18 strictly correlated electrons in a power-law dot

In the continuous plane, 18 electrons have a density ρ ∝ (1 + r²/4)⁻⁴. Pairs at distance d repel with w = 1/d. V is the least mean repulsion of any plan, a joint distribution of the 18 positions with density ρ.

Bounds on V and on integrals are rounded outwards (lower ones down, upper ones up), and percentages come from the printed numbers unless stated otherwise. The tangent's constant term is rounded down.

For a closed-form bound, project each position stereographically to a unit vector X in three dimensions, with r = 0.81 on the equator. Then 1/d = cc′/|X − X′| for c² = 1.62/(0.6561 + r²). By its tangent in |X − X′|² near 1.45², 1/|X − X′| is at least 0.7064 + 0.328 X·X′. The pair sums are squares of Σc and ΣcX less self-terms, and a mean square is at least the squared mean. With ∫ρc ≥ 17.65, ∫ρc² ≤ 19.15 and |∫ρcX| ≥ 0.43, this gives V ≥ ½[0.7064(17.65² − 19.15) + 0.328(0.43² − 19.15)] ≥ 100.

Upper bounds. The mean number N(r) within r is 1, 2, … at r = 0.277, 0.400, 0.501, 0.591, 0.677, 0.761, 0.845, 0.930, 1.02, 1.11, 1.22, 1.33, 1.46, 1.61, 1.81, 2.08, 2.55. Cut ρ into 1800 thin annuli of equal weight, deal them into 100 equally likely configurations, optimize each one's angles and rotate it at random. Placing electrons at N(r) = t, 1 + t, 2 + t, … for 0 < t < 1 gives V ≤ 115.314, the zigzag t, 2 − t, 2 + t, 4 − t, 4 + t, … gives 115.169, and annealing the deal gives 115.063 (10 s).

Lower bounds. Suppose w ≥ g = u(r) + u(r′) + Σ_{l≤L} K_l(r, r′) cos lθ at all radii and mutual angles θ, where each kernel K_l is positive semidefinite. Summed over all pairs and self-pairs, its term is a sum of squared multipole moments, which average at least those of ρ (zero for l > 0). So V ≥ 17∫ρu + ½∬ρρK₀ − ½Σ∫ρK_l(r, r). A semidefinite program finds g in 20 radial splines, and interval arithmetic checks it everywhere, lowering it slightly where needed. Gaps to the best plan are relative to its repulsion:
L | unknowns | V ≥ | gap | time | g at r = r′ = 1
0 | 210 | 80.189 | 30% | 5 s | 0.500
1 | 420 | 101.981 | 11% | 10 s | 0.705 + 0.308 cos θ
2 | 630 | 109.864 | 4.5% | 9 s | 0.825 + 0.476 cos θ + 0.151 cos 2θ
3 | 840 | 113.054 | 1.7% | 11 s | 0.903 + 0.592 cos θ + 0.244 cos 2θ + 0.080 cos 3θ
4 | 1050 | 114.319 | 0.65% | 16 s | 0.957 + 0.677 cos θ + 0.309 cos 2θ + 0.132 cos 3θ + 0.043 cos 4θ
6 | 1470 | 114.906 | 0.14% | 29 s | 1.012 + 0.767 cos θ + 0.384 cos 2θ + 0.192 cos 3θ + 0.088 cos 4θ + 0.034 cos 5θ + 0.009 cos 6θ
8 | 1890 | 114.921 | 0.12% | 37 s | 1.019 + 0.779 cos θ + 0.395 cos 2θ + 0.201 cos 3θ + 0.096 cos 4θ + 0.039 cos 5θ + 0.013 cos 6θ + 0.002 cos 7θ
Terms of g under 0.0005 in size are left out.

So 114.921 ≤ V ≤ 115.063. What follows is uncertified. In the best plan, multipole fluctuations account for 3% of the unrounded gap (l = 0), 6% (l = 1), 6% (l = 2), 10% (l = 3), 3% (l = 4), 2% (l = 5) and 3% (l = 6). The rest is any other l, w − g on the plan's pairs, and discretization.

The bound's derivative approximates the Kantorovich potential v = δV/δρ; a trap −v would balance the repulsion. The last three columns are averages over the best plan, for an electron at r and for the count within r:
r | N(r) | ρ | v − v(3.7) | r² × outward force | distance to nearest neighbour | count's variance
0.12 | 0.19 | 4.2 | 15.6 | 0.03 | 0.49 | 0.2
0.21 | 0.58 | 4.1 | 15.3 | 0.16 | 0.51 | 0.2
0.45 | 2.48 | 3.5 | 14.1 | 1.33 | 0.52 | 0.3
0.62 | 4.33 | 3.0 | 12.9 | 2.99 | 0.54 | 0.5
0.78 | 6.23 | 2.4 | 11.6 | 4.99 | 0.59 | 0.4
0.94 | 8.11 | 1.9 | 10.3 | 7.19 | 0.63 | 0.8
1.1 | 9.85 | 1.5 | 9.04 | 9.32 | 0.66 | 1.0
1.3 | 11.75 | 1.0 | 7.57 | 11.65 | 0.77 | 0.5
1.6 | 13.92 | 0.59 | 5.71 | 14.05 | 0.94 | 0.5
1.9 | 15.39 | 0.33 | 4.25 | 15.49 | 1.1 | 0.8
2.9 | 17.40 | 0.046 | 1.28 | 16.99 | 1.8 | 0.3
3.7 | 17.79 | 0.011 | 0 | 17.28 | 2.5 | 0.2

How closely the rounded series for g follow w at r = r′ = 1 (rounded and not yet lowered, they can slightly exceed it):
θ | w | L = 1 | L = 2 | L = 4 | L = 8
15° | 3.831 | 1.003 | 1.416 | 1.993 | 2.313
30° | 1.932 | 0.972 | 1.313 | 1.676 | 1.795
45° | 1.307 | 0.923 | 1.162 | 1.299 | 1.306
60° | 1.000 | 0.859 | 0.988 | 0.988 | 0.996
75° | 0.821 | 0.785 | 0.817 | 0.793 | 0.820
90° | 0.707 | 0.705 | 0.674 | 0.691 | 0.707
105° | 0.630 | 0.625 | 0.571 | 0.629 | 0.630
120° | 0.577 | 0.551 | 0.512 | 0.575 | 0.578
150° | 0.518 | 0.438 | 0.488 | 0.504 | 0.516
180° | 0.500 | 0.397 | 0.500 | 0.500 | 0.502

Each program's dual is a relaxed pair distribution. In any plan 18 + 2⟨Σ_{i<j} cos lθ⟩ is a mean square, but these distributions need to keep it nonnegative only for l ≤ L:
l | L = 1 | L = 2 | L = 4 | L = 8 | plan
1 | 0.2 | 0.2 | 0.2 | 0.3 | 0.3
2 | −279 | 0.8 | 0.6 | 0.4 | 0.4
3 | 67 | −264 | 4 | 4 | 3
4 | 297 | 82 | 2.5 | 3 | 3
5 | −58 | 39 | −180 | 2.5 | 3
6 | −234 | 256 | 109 | 24 | 20